Slowest relaxation of a stirred mixture of 4 species

N particles react by
2A ⇌ B + C, k = 2 forward, 3 back
A + B ⇌ B + C, k = 1 forward, 1 back
A + B ⇌ 2D, k = 1 forward, 6 back
2B ⇌ C + D, k = 3 forward, 4 back
B + D ⇌ C + D, k = 3 forward, 2 back
2C ⇌ C + D, k = 1 forward, 3 back
at rates k·nn′/N, or k·n(n − 1)/N for like reactants. Bound the master equation's least nonzero decay rate Δ, over all compositions, as N → ∞.

All bounds are rounded outwards (lower ones down, upper ones up). The percentage width comes from the printed bounds.

Write dp/dt = −Hp/N. Detailed balance holds at A:B:C:D = 3:2:3:1, so H is similar to a sum of positive terms hᵢⱼ, one for each pair of particles. Two particles: H = [[4,0,−3,0], [0,2,−1,−12], [−4,−1,4,0], [0,−1,0,12]] on AA,AB,BC,DD; H = [[6,0,0,−4], [0,3,0,−2], [0,0,2,−3], [−6,−3,−2,9]] on BB,BD,CC,CD; and H = 0 on any other pair. So a pair term has norm at most 13.366.

Upper bounds. The fractions obey a′ = −4a² − 2ab + 7bc + 6d², b′ = 2a² − ab − 6b² − 3bc − 3bd + 10cd + 6d², c′ = 2a² + ab + 3b² − 4bc + 3bd − c² − 3cd, d′ = 2ab + 3b² + c² − 7cd − 12d². Near an equilibrium, linear observables are eigenfunctions up to an error of order 1/√N, so each nonzero eigenvalue x of the linearized dynamics is at least Δ. Its matrix is minus the Jacobian. For example, by composition A:B:C:D,
3:2:3:1 has [[28,−15,−14,−12], [−10,39,−4,−36], [−14,−6,17,3], [−4,−18,1,45]]/9, x(81x³ − 1161x² + 4942x − 6018) = 0, so Δ ≤ 2.1086.

Lower bounds. H² sums products of pair terms that coincide (≥ 0), share one particle (T) or are disjoint (R ≥ 0). If T + tR ≥ κH for n particles and some fixed t, averaging over the n-subsets of N particles gives T + tR(n − 3)/(N − 3) ≥ κH(N − 2)/(n − 2). For large N the left side is at most H², so Δ ≥ κ/(n − 2).

Lower bounds on Δ as n grows. Knabe's version uses only the n-particle gap ε and the pair term's norm, and the other columns are κ/(n − 2):
n | largest matrix | gap ε of H ≥ | Knabe (ε − 13.366)/(n − 2) | t = 0 | t = 1 | t = 100 | seconds
3 | 20 | 0.5407 | none | fails (≈ −5.8) | fails (≈ −5.8) | fails (≈ −5.8) | 0.02
4 | 35 | 2.224 | none | fails (≈ −2.5) | fails (≈ −1.4) | 0.476 | 0.03
5 | 56 | 4.523 | none | fails (≈ −1.1) | 0.0333 | 2.071 | 0.03
7 | 120 | 10.89 | none | fails (≈ −0.13) | 1.34 | 2.092 | 0.06
10 | 286 | 17.55 | 0.523 | 0.415 | 1.66 | 2.0998 | 0.3

So 2.0998 ≤ Δ ≤ 2.1086, a width of 0.42% of the upper bound. A worst state (uncertified) at n = 10, t = 100 has mean composition 30:22:35:13%, against 33:22:33:11% (100% in all before rounding) for the best equilibrium above.